CO₃²⁹⁺ as a puckered square: a lower bound from the local energy, built term by term

An electron moves around these fixed nuclei, with positions (x, y, z) in bohr:
  1: charge 6 at (0.152, 0, 0.049)
  2: charge 8 at (0.022, 0.13, −0.035)
  3: charge 8 at (0.022, −0.13, −0.035)
  4: charge 8 at (−0.108, 0, 0.049)
E is the ground-state energy. In atomic units, without the constant repulsion between the nuclei, H = −∇²/2 + V, where V is the sum over the nuclei of −(charge)/(distance from the nucleus). Write Δ for ∇².
A variational calculation with many Gaussians gives E ≈ −150.7 (computed). The task is to prove a lower bound without a basis set.

Terms that are alike share a coefficient, and are written as sums:
  Σ is over all the nuclei
  Σ_A is over nucleus 1
  Σ_B is over nuclei 2 and 3
  Σ_C is over nucleus 4
  Σ_K is over the pairs (1, 2) and (1, 3), 0.20 apart
  Σ_L is over the pairs (2, 4) and (3, 4), 0.20 apart
  Σ_M is over the pair (1, 4), 0.26 apart
  Σ_N is over the pair (2, 3), 0.26 apart
  Σ_T is over the triple (1, 2, 3)
Inside a sum, a, b and d are the electron's distances from the first, second and third nucleus. So |∇a| = 1 and Δa = 2/a, and c = ∇a·∇b is the cosine of the angle between the directions to the two nuclei. Also r² = x² + y² + z².

The local energy of φ = exp(−S) is
  W = Hφ/φ = V + ΔS/2 − |∇S|²/2.
For any state ψ, integration by parts gives ⟨ψ|H − W|ψ⟩ = ∫|∇ψ − ψ∇φ/φ|²/2 ≥ 0, so E ≥ inf W (Barta's inequality). Here S must be finite inside the region. It may have cusps, but no kink across a surface, which would add a delta function to W. W is concave in the coefficients of S, so optimizing them is a convex problem with one constraint for each configuration, and only a few constraints are active. Adding a multiple of f to S changes W at the rate Δf/2 − ∇S·∇f. It can raise the best bound by at most its coefficient times the sum of these rates, weighted by the active constraints' Lagrange multipliers. Limits are for ε → 0⁺. Where W diverges, the constraint is that its leading coefficient is not negative, and the rates are those of that coefficient. The rates use the printed coefficients. Multipliers and optimized values are only computed. The multipliers add up to 1, apart from those where W diverges, and negligible ones are left out. “Proved” means that W ≥ the bound was verified for all configurations by interval arithmetic on boxes, with 1/r as a coordinate far away, and with each pole bounded through its coefficient. Proved bounds are rounded down, and the gaps and their percentages come from the bounds and E as printed.

Start with S = α Σ_A(a) + β Σ_B(a) + γ Σ_C(a), a product of orbitals on all the nuclei. W's poles at the nuclei must not be negative, so α ≥ 6, β ≥ 8 and γ ≥ 8. But far away all the ∇a are parallel, so |∇S|² tends to at least 900, and the best bound is only −450. S needs each cusp only near its own nucleus.

Each new term comes from a scan of simple ones, with additive constants sized from the variational calculation. Every candidate in turn is added, with all the coefficients roughly optimized, and one is picked by how close its bound comes to the computed E, with a penalty for a long formula. The other candidates shown are sampled afterwards, favouring those that gain, but leaving out any that beat it or nearly tie. Pairs of the candidates shown are tried too, though some may be skipped. A pair is kept only if it looks clearly better than those tried that include the term picked and have no tiny coefficient. The search also tries dropping a term that it added earlier, or changing any additive constant in it. These tries are reported only when they are adopted.

Round 1. About 300 candidates are tried for a term δf, including these:
  f = Σ_L((a − b)³), Δf = Σ_L(−6a²/b + 30a + 6b²/a − 30b − 12ac + 12bc).
  f = x²/√(1/200 + r²), Δf = −7x²/((1/200 + r²)√(1/200 + r²)) + 3r²x²/((1/200 + r²)²√(1/200 + r²)) + 2/√(1/200 + r²).
  f = ln(Σ(exp(−8a))), for which, with m for the sum, ∇m = Σ((−8 exp(−8a))∇a), Δm = Σ((64 − 16/a) exp(−8a)) and Δf = Δm/m − |∇m|²/m².
  f = Σ_T(ln(a² + b² + d²)).
  f = Σ_L(1/(0.05 + ab)), Δf = Σ_L(−2a/(b(0.05 + ab)²) − 2b/(a(0.05 + ab)²) − 2c/(0.05 + ab)² + 2a²/(0.05 + ab)³ + 2b²/(0.05 + ab)³ + 4abc/(0.05 + ab)³).
  f = Σ_L(1/(0.02 + ab)), Δf = Σ_L(−2a/(b(0.02 + ab)²) − 2b/(a(0.02 + ab)²) − 2c/(0.02 + ab)² + 2a²/(0.02 + ab)³ + 2b²/(0.02 + ab)³ + 4abc/(0.02 + ab)³).
With all the coefficients optimized again:
  f | best δ | bound
  Σ_L((a − b)³) | no gain (meaning under about 1% of what is left to gain)
  x²/√(1/200 + r²) | no gain
  ln(Σ(exp(−8a))) | −1.4 | −157
  Σ_T(ln(a² + b² + d²)) | no gain
  Σ_L(1/(0.05 + ab)) | −0.13 | −231
  Σ_L(1/(0.02 + ab)) | −0.027 | −249
Keep ln(Σ(exp(−8a))), so that S = α Σ_A(a) + β Σ_B(a) + γ Σ_C(a) + δ ln(Σ(exp(−8a))).
With δ = −1.4, γ = 1.1, β = 1.1 and α = 0.5, E ≥ −156.8 is proved, which leaves a gap of 6.1 to the computed E.
At the optimum, the active constraints are:
  (1) (−0.01, 0.05, 0.09), 0.12 from nucleus 4: multiplier 0.52
  (2) (0.046, 0.176, −0.035), 0.052 from nucleus 2: multiplier 0.33
  (3) (−0.04, 0, −0.07), 0.14 from nucleus 4: multiplier 0.15

Round 2. About 260 candidates are tried for a term ηf, including these:
  f = x²/√(1/200 + r²).
  f = Σ_K(ab/(a + b)), Δf = Σ_K(2a/(b(a + b)) + 2b/(a(a + b)) + 2c/(a + b) − 2a(2 + c)/(a + b)² − 2b(2 + c)/(a + b)² + 4ab(1 + c)/(a + b)³).
  f = Σ_A(ln(0.1 + a)), Δf = Σ_A(2/(a(0.1 + a)) − 1/(0.1 + a)²).
  f = Σ_L((a − b)³).
  f = ln(0.2 Σ_A(exp(−4a)) + Σ_B(exp(−4a)) + Σ_C(exp(−4a))).
  f = Σ_K(ln(a + b)), Δf = Σ_K(2/(a(a + b)) + 2/(b(a + b)) − 2(1 + c)/(a + b)²).
  f = Σ_C(1/(0.005 + a²)), Δf = Σ_C(8a²/(0.005 + a²)³ − 6/(0.005 + a²)²).
The rates are left out, because not all their weighted sums are reliable.
With all the coefficients optimized again:
  f | best η | bound
  x²/√(1/200 + r²) | 0.15 | −156.1
  Σ_K(ab/(a + b)) | −0.47 | −156.5
  Σ_A(ln(0.1 + a)) | −0.26 | −155.7
  Σ_L((a − b)³) | 0.76 | −156.2
  ln(0.2 Σ_A(exp(−4a)) + Σ_B(exp(−4a)) + Σ_C(exp(−4a))) | −1.6 | −154.9
  Σ_K(ln(a + b)) | −0.050 | −155.9
  Σ_C(1/(0.005 + a²)) | 0.00019 | −156.2
Keep ln(0.2 Σ_A(exp(−4a)) + Σ_B(exp(−4a)) + Σ_C(exp(−4a))), so that S = α Σ_A(a) + β Σ_B(a) + γ Σ_C(a) + δ ln(Σ(exp(−8a))) + η ln(0.2 Σ_A(exp(−4a)) + Σ_B(exp(−4a)) + Σ_C(exp(−4a))).
With η = −1.6, δ = −0.94, γ = 0.26, β = 0.07 and α = 0.4, E ≥ −155.1 is proved, which leaves a gap of 4.4.
At the optimum, the active constraints are:
  (1) (0.002, 0, 0.093), 0.12 from nucleus 4: multiplier 0.35
  (2) (−0.052, 0, −0.074), 0.14 from nucleus 4: multiplier 0.32
  (3) (0.04, 0.175, −0.051), 0.051 from nucleus 2: multiplier 0.23
  (4) (−0.157, 0, 0.069), 0.053 from nucleus 4: multiplier 0.05
  (5) (0.192, 0, 0.062), 0.042 from nucleus 1: multiplier 0.05

Round 3. About 250 candidates are tried for a term ζf, including these:
  f = Σ_L(b/(0.5 + a)), Δf = Σ_L(2/(b(0.5 + a)) − 2b/(a(0.5 + a)²) − 2c/(0.5 + a)² + 2b/(0.5 + a)³).
  f = Σ_T(abd/(a + b + d)³).
  f = Σ_M(ln(0.05 + (a − b)²)), Δf = Σ_M(4(a − b)/(a(0.05 + (a − b)²)) − 4(a − b)/(b(0.05 + (a − b)²)) + 4(1 − c)/(0.05 + (a − b)²) + 8(a − b)²(c − 1)/(0.05 + (a − b)²)²).
  f = ln(Σ(1/(0.3 + a))), for which, with m for the sum, ∇m = Σ((−1/(0.3 + a)²)∇a), Δm = Σ(2/(0.3 + a)³ − 2/(a(0.3 + a)²)) and Δf = Δm/m − |∇m|²/m².
  f = √(0.05 + r²), Δf = 3/√(0.05 + r²) − r²/((0.05 + r²)√(0.05 + r²)).
With all the coefficients optimized again:
  f | rates at (1), (2), (3), (4), (5) | weighted sum | best ζ | bound
  Σ_L(b/(0.5 + a)) | 12.4, 5.51, −30.2, 12.3, −19.7 | −1.2 | −0.23 | −154.8
  Σ_T(abd/(a + b + d)³) | −0.86, −0.69, 0.17, −0.20, 1.1 | −0.44 | −0.57 | −154.7
  Σ_M(ln(0.05 + (a − b)²)) | 68, 3.1, 20, −66, −88 | 22 | 0.019 | −154.6
  ln(Σ(1/(0.3 + a))) | −2.2, 0.21, 6.2, 7.3, 1.4 | 1.2 | 1.2 | −153.6
  √(0.05 + r²) | 3.0, 2.9, −4.4, −3.7, −4.8 | 0.54 | 4.8 | −153.3
Keep √(0.05 + r²), so that S = α Σ_A(a) + β Σ_B(a) + γ Σ_C(a) + δ ln(Σ(exp(−8a))) + η ln(0.2 Σ_A(exp(−4a)) + Σ_B(exp(−4a)) + Σ_C(exp(−4a))) + ζ√(0.05 + r²).
With ζ = 5, η = −1.8, δ = −1.1, γ = −1.4, β = −1.5 and α = −0.24, E ≥ −153.4 is proved, which leaves a gap of 2.7.
At the optimum, the active constraints are:
  (1) (−0.01, 0, 0.01), 0.11 from nucleus 4: multiplier 0.45
  (2) (0.05, 0.185, −0.03), 0.062 from nucleus 2: multiplier 0.3
  (3) (0.25, 0, 0.08), 0.10 from nucleus 1: multiplier 0.21
  (4) (−0.14, 0, 0.06), 0.034 from nucleus 4: multiplier 0.04

Round 4. About 240 candidates are tried for a term κf, including these:
  f = Σ_N(1/(0.02 + ab)), Δf = Σ_N(−2a/(b(0.02 + ab)²) − 2b/(a(0.02 + ab)²) − 2c/(0.02 + ab)² + 2a²/(0.02 + ab)³ + 2b²/(0.02 + ab)³ + 4abc/(0.02 + ab)³).
  f = ln(0.05 + r²), Δf = 6/(0.05 + r²) − 4r²/(0.05 + r²)².
  f = Σ_M(ab/(a + b)), Δf = Σ_M(2a/(b(a + b)) + 2b/(a(a + b)) + 2c/(a + b) − 2a(2 + c)/(a + b)² − 2b(2 + c)/(a + b)² + 4ab(1 + c)/(a + b)³).
  f = Σ_K(ln(0.02 + (a − b)²)), Δf = Σ_K(4(a − b)/(a(0.02 + (a − b)²)) − 4(a − b)/(b(0.02 + (a − b)²)) + 4(1 − c)/(0.02 + (a − b)²) + 8(a − b)²(c − 1)/(0.02 + (a − b)²)²).
  f = ln(Σ(1/(0.3 + a)⁴)), for which, with m for the sum, ∇m = Σ((−4/(0.3 + a)⁵)∇a), Δm = Σ(20/(0.3 + a)⁶ − 8/(a(0.3 + a)⁵)) and Δf = Δm/m − |∇m|²/m².
One more from the sample is left out, because its weighted sum of rates is unreliable.
With all the coefficients optimized again:
  f | rates at (1), (2), (3), (4) | weighted sum | best κ | bound
  Σ_N(1/(0.02 + ab)) | −630, 1500, 710, 890 | 350 | 0.00027 | −153.19
  ln(0.05 + r²) | 60, −36, −49, −24 | 5.0 | 0.26 | −152.33
  Σ_M(ab/(a + b)) | 1.1, −3.7, −4.2, 11 | −1.1 | −0.39 | −153.06
  Σ_K(ln(0.02 + (a − b)²)) | 150, −83, −64, 0.44 | 29 | 0.0052 | −153.20
  ln(Σ(1/(0.3 + a)⁴)) | −18, 18, 68, −98 | 7.7 | 0.089 | −152.76
Keep ln(0.05 + r²), so that S = α Σ_A(a) + β Σ_B(a) + γ Σ_C(a) + δ ln(Σ(exp(−8a))) + η ln(0.2 Σ_A(exp(−4a)) + Σ_B(exp(−4a)) + Σ_C(exp(−4a))) + ζ√(0.05 + r²) + κ ln(0.05 + r²).
With κ = 0.26, ζ = 4.7, η = −2.25, δ = −1.08, γ = −2.2, β = −2.416 and α = −0.47, E ≥ −152.37 is proved, which leaves a gap of 1.7.

Round 5. About 240 candidates are tried for a term νf, including these:
  f = Σ_B(ln(0.5 + a)), Δf = Σ_B(2/(a(0.5 + a)) − 1/(0.5 + a)²).
  f = z²/√(1/200 + r²), Δf = −7z²/((1/200 + r²)√(1/200 + r²)) + 3r²z²/((1/200 + r²)²√(1/200 + r²)) + 2/√(1/200 + r²).
  f = Σ_A(√(0.02 + a²)), Δf = Σ_A(3/√(0.02 + a²) − a²/((0.02 + a²)√(0.02 + a²))).
  f = Σ_L(ab/(a + b)), Δf = Σ_L(2a/(b(a + b)) + 2b/(a(a + b)) + 2c/(a + b) − 2a(2 + c)/(a + b)² − 2b(2 + c)/(a + b)² + 4ab(1 + c)/(a + b)³).
  f = Σ_M(1/(0.05 + ab)), Δf = Σ_M(−2a/(b(0.05 + ab)²) − 2b/(a(0.05 + ab)²) − 2c/(0.05 + ab)² + 2a²/(0.05 + ab)³ + 2b²/(0.05 + ab)³ + 4abc/(0.05 + ab)³).
With all the coefficients optimized again:
  f | best ν | bound
  Σ_B(ln(0.5 + a)) | no gain
  z²/√(1/200 + r²) | 0.050 | −152.19
  Σ_A(√(0.02 + a²)) | 0.41 | −151.99
  Σ_L(ab/(a + b)) | −0.089 | −152.27
  Σ_M(1/(0.05 + ab)) | 0.0014 | −152.28
Keep Σ_A(√(0.02 + a²)), so that S = α Σ_A(a) + β Σ_B(a) + γ Σ_C(a) + δ ln(Σ(exp(−8a))) + η ln(0.2 Σ_A(exp(−4a)) + Σ_B(exp(−4a)) + Σ_C(exp(−4a))) + ζ√(0.05 + r²) + κ ln(0.05 + r²) + ν Σ_A(√(0.02 + a²)).
With ν = 0.4, κ = 0.22, ζ = 5, η = −2.28, δ = −1.07, γ = −2.2, β = −2.409 and α = −0.866, E ≥ −152.04 is proved, which leaves a gap of 1.3.
At the optimum, the active constraints are:
  (1) (0.059, 0.153, 0.015), 0.066 from nucleus 2: multiplier 0.37
  (2) (−0.05, 0, 0), 0.076 from nucleus 4: multiplier 0.28
  (3) (−0.17, 0, −0.12), 0.18 from nucleus 4: multiplier 0.27
  (4) (0.186, 0, 0.057), 0.035 from nucleus 1: multiplier 0.05
  (5) (0.04, 0.09, 0.01), 0.063 from nucleus 2: multiplier 0.03

Round 6. About 230 candidates are tried for a term τf, including these:
  f = z²/(0.02 + r²)², Δf = 2/(0.02 + r²)² − 28z²/(0.02 + r²)³ + 24r²z²/(0.02 + r²)⁴.
  f = z²/(1/200 + r²)², Δf = 2/(1/200 + r²)² − 28z²/(1/200 + r²)³ + 24r²z²/(1/200 + r²)⁴.
  f = z²/√(1/200 + r²).
  f = Σ_C(ln(0.005 + a²)), Δf = Σ_C(6/(0.005 + a²) − 4a²/(0.005 + a²)²).
  f = Σ_L(ab/(a + b)).
One more from the sample is left out, because its weighted sum of rates is unreliable.
With all the coefficients optimized again:
  f | rates at (1), (2), (3), (4), (5) | weighted sum | best τ | bound
  z²/(0.02 + r²)² | 380, 2000, −7.1, 240, 1000 | 740 | 0.00031 | −151.77
  z²/(1/200 + r²)² | 850, 18000, 460, 590, 4100 | 5600 | 0.000015 | −151.92
  z²/√(1/200 + r²) | 4.7, 12, −4.5, 2.8, 7.5 | 4.2 | 0.034 | −151.89
  Σ_C(ln(0.005 + a²)) | −50.0, 166, −78.7, −71.4, 10.0 | 3.5 | no gain
  Σ_L(ab/(a + b)) | −1.4, 5.6, −7.4, −8.3, 5.5 | −1.2 | −0.081 | −151.93
Keep z²/(0.02 + r²)², so that S = α Σ_A(a) + β Σ_B(a) + γ Σ_C(a) + δ ln(Σ(exp(−8a))) + η ln(0.2 Σ_A(exp(−4a)) + Σ_B(exp(−4a)) + Σ_C(exp(−4a))) + ζ√(0.05 + r²) + κ ln(0.05 + r²) + ν Σ_A(√(0.02 + a²)) + τz²/(0.02 + r²)².
With τ = 0.0003, ν = 0.4, κ = 0.18, ζ = 5.2, η = −2.24, δ = −1.065, γ = −2.14, β = −2.34 and α = −0.82, E ≥ −151.82 is proved, which leaves a gap of 1.1.

In all, S = −0.82 Σ_A(a) − 2.34 Σ_B(a) − 2.14 Σ_C(a) − 1.065 ln(Σ(exp(−8a))) − 2.24 ln(0.2 Σ_A(exp(−4a)) + Σ_B(exp(−4a)) + Σ_C(exp(−4a))) + 5.2√(0.05 + r²) + 0.18 ln(0.05 + r²) + 0.4 Σ_A(√(0.02 + a²)) + 0.0003z²/(0.02 + r²)²
gives E ≥ −151.82. The gap is 0.74% of the binding energy, −E.